Relaxation rate of a facilitated spin chain with a softened constraint

In equilibrium the sites of an infinite chain independently hold 0 or 1, with probabilities 1/5 and 4/5. Site i is redrawn at rate 1 if at least one of the sets {i − 2, i + 1}, {i − 2, i − 1, i + 2} and {i − 1, i + 1, i + 2} holds only 1's, and at rate 1/10 otherwise. Bound the generator's gap Δ.

All bounds are rounded outwards (lower ones down, upper ones up). The percentage width comes from the printed bounds, as does the percentage after “at least”, which is rounded down.

Minus the generator is H = Σhᵢ, where hᵢ = g(1 − average over site i), and the rate g depends on the context, which is written with a dot for that site. Comparison with independent sites gives Δ ≥ 1/10.

On 2 free sites (in parentheses) between fixed ones, the slowest blocks of H are
00(00,01,10,11)00 (and 3 more with this spectrum): [[8,−4,−4,0], [−1,5,0,−4], [−1,0,5,−4], [0,−1,−1,2]]/50, eigenvalues 0, 1/10 (×2), 1/5
00(00,01,10,11)11 (and 5 more with this spectrum): [[8,−4,−4,0], [−1,5,0,−4], [−1,0,41,−40], [0,−1,−10,11]]/50, characteristic polynomial x(10x − 1)(500x² − 600x + 91), eigenvalues 0, 1/10, (30 − √445)/50, (30 + √445)/50
01(00,01,10,11)10 (and 1 more with this spectrum): [[44,−40,−4,0], [−10,50,0,−40], [−1,0,41,−40], [0,−10,−10,20]]/50, characteristic polynomial x(x − 1)(50x² − 105x + 46), eigenvalues 0, (21 − √73)/20, 1, (21 + √73)/20
10(00,01,10,11)11 (and 1 more with this spectrum): [[8,−4,−4,0], [−1,41,0,−40], [−1,0,41,−40], [0,−10,−10,20]]/50, characteristic polynomial x(50x − 41)(50x² − 69x + 10), eigenvalues 0, 0.165, 41/50, 1.22

On 3 free sites, the slowest blocks of H are
00(000,001,010,011,100,101,110,111)00: [[12,−4,−4,0,−4,0,0,0], [−1,9,0,−4,0,−4,0,0], [−1,0,9,−4,0,0,−4,0], [0,−1,−1,6,0,0,0,−4], [−1,0,0,0,9,−4,−4,0], [0,−1,0,0,−1,6,0,−4], [0,0,−1,0,−1,0,6,−4], [0,0,0,−1,0,−1,−1,3]]/50, eigenvalues 0, 1/10 (×3), 1/5 (×3), 3/10
00(000,001,010,011,100,101,110,111)01: [[12,−4,−4,0,−4,0,0,0], [−1,9,0,−4,0,−4,0,0], [−1,0,9,−4,0,0,−4,0], [0,−1,−1,6,0,0,0,−4], [−1,0,0,0,9,−4,−4,0], [0,−1,0,0,−1,6,0,−4], [0,0,−1,0,−1,0,42,−40], [0,0,0,−1,0,−1,−10,12]]/50, characteristic polynomial x(10x − 1)²(5x − 1)²(6250x³ − 9375x² + 3275x − 312), eigenvalues 0, 1/10 (×2), 0.163, 1/5 (×2), 0.293, …

A short certificate, checked exactly, is M = 0.35{h₁,h₂} + 0.65{h₂,h₃} + {h₁,h₃} + ΣᵢΣ_P aᵢ(P) g(P) Pᵢ ≥ 0, where h = Σg(P) P, with one projector P for each context:
context | g | a₁, a₂, a₃ | g − Σa
00·00, 00·01 | 1/10 | 0, −0.01, −0.07 | 0.18
00·10 | 1/10 | 0, 0, −0.08 | 0.18
00·11 | 1/10 | 0.01, 0.03, −0.12 | 0.18
01·00, 10·00 | 1/10 | −0.05, 0, −0.03 | 0.18
01·01 | 1/10 | −0.8, 0.8, −0.08 | 0.18
01·10 | 1/10 | 0, 0.01, −0.09 | 0.18
01·11 | 1 | 0.5, 0.1, 0.22 | 0.18
10·01 | 1/10 | −0.03, 0.03, −0.08 | 0.18
10·10 | 1 | 0.2, 0.2, 0.42 | 0.18
10·11 | 1 | 0.15, 0.3, 0.37 | 0.18
11·00 | 1/10 | −0.15, 0.03, 0.04 | 0.18
11·01 | 1 | 0.4, −0.4, 0.82 | 0.18
11·10 | 1 | 0.2, 0.1, 0.52 | 0.18
11·11 | 1 | 0.2, 0.4, 0.22 | 0.18
The anticommutators have total weight 1 at each distance up to 2, as in H², and farther terms commute and have products ≥ 0. So the translates of M add up to at most H² − 0.18H, and Δ ≥ 0.18.

Upper bounds. A test function Σₓe^(ikx)uₓ gives Δ ≤ f/S, its Dirichlet form over its variance, per site. Below, [w] is 1 where the string w occurs and 0 elsewhere. For u = [000] at k = 0, f sums probability × rate × |change|² over one direction of each move that contributes: 00(1→0)00 4/3125 × 1/50 × 9; 00(1→0)01 16/3125 × 1/50 × 4; 00(1→0)1 16/625 × 1/50 × 1; 10(1→0)00 16/3125 × 1/50 × 4; 10(1→0)01 64/3125 × 1/50 × 1; 1(1→0)00 16/625 × 1/50 × 1. S is the Fourier sum of the covariances at all distances, and both come from unrounded values. The best few distinct bounds from each length of string, with k the best multiple of π/2 or π/3 for each u:
u | mean | covariance at distance 0, 1, … | k | S | f | Δ ≤
[0] | 1/5 | 4/25 | 0 | 4/25 | 0.1377 | 0.861
[00] | 1/25 | 24/625, 4/625 | 0 | 32/625 | 3192/78125 | 399/500
[10] | 4/25 | 84/625, −16/625 | π | 116/625 | 0.1686 | 0.909
[000] | 1/125 | 124/15625, 24/15625, 4/15625 | 0 | 36/3125 | 194/78125 | 97/450
[101] | 16/125 | 0.112, −256/15625, 64/15625 | π | 2384/15625 | 10768/78125 | 673/745
[0001] | 4/625 | 0.00636, −16/390625, −16/390625, −16/390625 | 0 | 0.00611 | 0.00141 | 0.231
[10001] | 16/3125 | 0.00509, −0.0000262, −0.0000262, −0.0000262, … | π | 0.005159 | 0.001435 | 0.279
[100001] | 16/15625 | 0.00102, −1.05×10⁻⁶, −1.05×10⁻⁶, −1.05×10⁻⁶, … | π/3 | 0.001026 | 0.0003687 | 0.360
Optimizing u on 2, 3, 7, 9 sites (2, 4, 64, 256 parameters, 0.5 s) gives Δ ≤ 0.739, 0.2103, 0.20883, 0.20882 at k = 0.

Lower bounds. Let εₘ be the least nonzero level of m consecutive terms with the worst fixed boundary. Terms more than 2 apart commute, so their products are ≥ 0, and ‖h‖ ≤ 1. Squaring the block and adding its translates, as Knabe did, then gives Δ ≥ (mεₘ − 2²)/(m − 2), which no length below makes positive. More flexibly, a semidefinite program makes Σᵢⱼhᵢhⱼ/(m − |i − j|) − γΣhᵢ/m + Y⊗1 − 1⊗Y ≥ 0 on the block, where Y acts on the excited states of m − 1 terms, within each class of strings that they connect. Over all translates Y cancels and only distant products are missing, so H² ≥ γH and Δ ≥ γ.
m | largest matrix | εₘ ≥ | that boundary | unknowns in Y | γ | seconds
3 | 8 | 1/10 | 00…00 | 96 | 0.196 | 0.08
4 | 16 | 1/10 | 00…00 | 448 | 0.2022 | 0.2
5 | 32 | 1/10 | 00…00 | 1920 | 0.20845 | 2
6 | 64 | 1/10 | 00…00 | – | not run | 0.03
7 | 128 | 0.099999 | 00…00 | – | not run | 0.09
8 | 256 | 0.099999 | 00…00 | – | not run | 0.6

What mattered at m = 5. Each version of that inequality is limited by a worst block state (uncertified), whose products at distance 0, 1, … add up to about the best γ, in units of its energy. With Y = 0 it has 50, ≈0, ≈0, ≈0, 50% of its energy on successive terms (averaged over degenerate states), whereas Y forces equal shares.
version | % of its energy in the leading contexts | products by distance | γ
Y = 0 | 00·11: 32, 11·00: 32, 00·01: 8, 00·10: 8, the rest: 20 | 0.1000, ≈0, ≈0, ≈0, ≈0 | 0.0999
no products beyond distance 2 | 10·01: 16, 11·00: 15, 00·11: 15, 01·10: 11, the rest: 43 | 0.137, 0.039, 0.025 | 0.2008
full | 10·01: 19, 11·00: 18, 00·11: 17, 00·01: 13, the rest: 33 | 0.130, 0.059, 0.018, 0.001, 0.001 | 0.20845

So 0.20845 ≤ Δ ≤ 0.20882, a width of 0.18% of the upper bound. The level ε₈ ≤ 0.100001, with 50, ≈0, ≈0, ≈0, ≈0, ≈0, ≈0, 50% of its energy on successive terms (averaged over its degenerate states), lies at least 52% below Δ: the ends put it inside the bulk gap.